Anticommutation bounds for the Γ model on a 13-site fragment of the honeycomb lattice

With Pauli matrices X, Y, Z on 13 sites, H is the sum of
YᵢZⱼ + ZᵢYⱼ on i–j = 2–3, 4–5, 6–10, 7–11
XᵢZⱼ + ZᵢXⱼ on i–j = 3–6, 4–7, 8–12, 11–13
XᵢYⱼ + YᵢXⱼ on i–j = 1–4, 5–8, 6–7, 9–10, 11–12
Bound its lowest eigenvalue E₀.

Bounds, including those on the stars' eigenvalues, are rounded outwards (lower ones down, upper ones up). Percentages come from the printed bounds.

The 26 terms alone give E₀ ≥ −26×1 = −26. If strings P anticommute in pairs, (Σ cP)² = Σ c². Split H into such groups, and add up their minima:
  Y₄Z₅ + Z₄X₇ + Y₁X₄ ≥ −√3
  Z₄Y₅ + X₄Z₇ + X₁Y₄ ≥ −√3
  Y₆Z₁₀ + X₃Z₆ + X₆Y₇ ≥ −√3
  Z₆Y₁₀ + Z₃X₆ + Y₆X₇ ≥ −√3
  Y₇Z₁₁ + X₁₁Z₁₃ + Y₁₁X₁₂ ≥ −√3
  Z₇Y₁₁ + Z₁₁X₁₃ + X₁₁Y₁₂ ≥ −√3
  X₈Z₁₂ + X₅Y₈ ≥ −√2
  Z₈X₁₂ + Y₅X₈ ≥ −√2
  the 4 terms left, one by one, ≥ −4
So E₀ ≥ −4×1 − 6×√3 − 2×√2 ≥ −17.221.

Halving some terms between two groups does better:
  Y₂Z₃ + 0.5X₃Z₆ ≥ −√1.25
  Z₂Y₃ + 0.5Z₃X₆ ≥ −√1.25
  Y₄Z₅ + Z₄X₇ + Y₁X₄ ≥ −√3
  Z₄Y₅ + X₄Z₇ + X₁Y₄ ≥ −√3
  0.5Y₆Z₁₀ + 0.5X₃Z₆ + X₆Y₇ ≥ −√1.5
  0.5Y₆Z₁₀ + X₉Y₁₀ ≥ −√1.25
  0.5Z₆Y₁₀ + 0.5Z₃X₆ + Y₆X₇ ≥ −√1.5
  0.5Z₆Y₁₀ + Y₉X₁₀ ≥ −√1.25
  Y₇Z₁₁ + X₁₁Z₁₃ + Y₁₁X₁₂ ≥ −√3
  Z₇Y₁₁ + Z₁₁X₁₃ + X₁₁Y₁₂ ≥ −√3
  X₈Z₁₂ + X₅Y₈ ≥ −√2
  Z₈X₁₂ + Y₅X₈ ≥ −√2
So E₀ ≥ −4×√1.25 − 4×√3 − 2×√1.5 − 2×√2 ≥ −16.679.

Or split H into stars, each with half of each of one site's bonds. Their lowest eigenvalues are at least −1 for {1,2,9,13}, −1.367 for {3,5,8,10,12} and −1.708 for {4,6,7,11}, so E₀ ≥ −17.667.

From above, take a stabilizer state with Y₂Z₃ = Z₂Y₃ = Y₄Z₅ = Z₄Y₅ = X₈Z₁₂ = Z₈X₁₂ = X₁₁Z₁₃ = Z₁₁X₁₃ = X₆Y₇ = Y₆X₇ = X₉Y₁₀ = Y₉X₁₀ = −1. The other 14 terms average 0, as each anticommutes with one of these (Y₆Z₁₀ with X₆Y₇, Z₆Y₁₀ with X₆Y₇, Y₇Z₁₁ with X₁₁Z₁₃, Z₇Y₁₁ with X₁₁Z₁₃, X₃Z₆ with Y₂Z₃, Z₃X₆ with Z₂Y₃, X₄Z₇ with Y₄Z₅, Z₄X₇ with Y₄Z₅, …). So E₀ ≤ −12×1 = −12.

A Lanczos vector on 8192 states certifies E₀ ≤ −15.12597. Relative to that upper bound, the groups are 10% off, the stars 17% and the stabilizer state 21%. A moment bound minimizes ⟨H⟩ requiring only ⟨O†O⟩ ≥ 0, for O in the span of 1 and:
  the 39 single Paulis (702 moments after symmetry, 0.1 s): no gain over −26
  the 26 terms, knowing only which anticommute (Lovász): E₀ ≥ −16.609, 9.8% off
  the terms, with their true products (300 moments): E₀ ≥ −16.609, 9.8% off

Uncertified means of each type of term:
term | Lovász | last relaxation | a ground state
YZ | −0.615 | −0.615 | −0.532
ZY | −0.615 | −0.615 | −0.497
XZ | −0.573 | −0.573 | −0.526
ZX | −0.573 | −0.573 | −0.542
XY | −0.710 | −0.710 | −0.675
YX | −0.710 | −0.710 | −0.671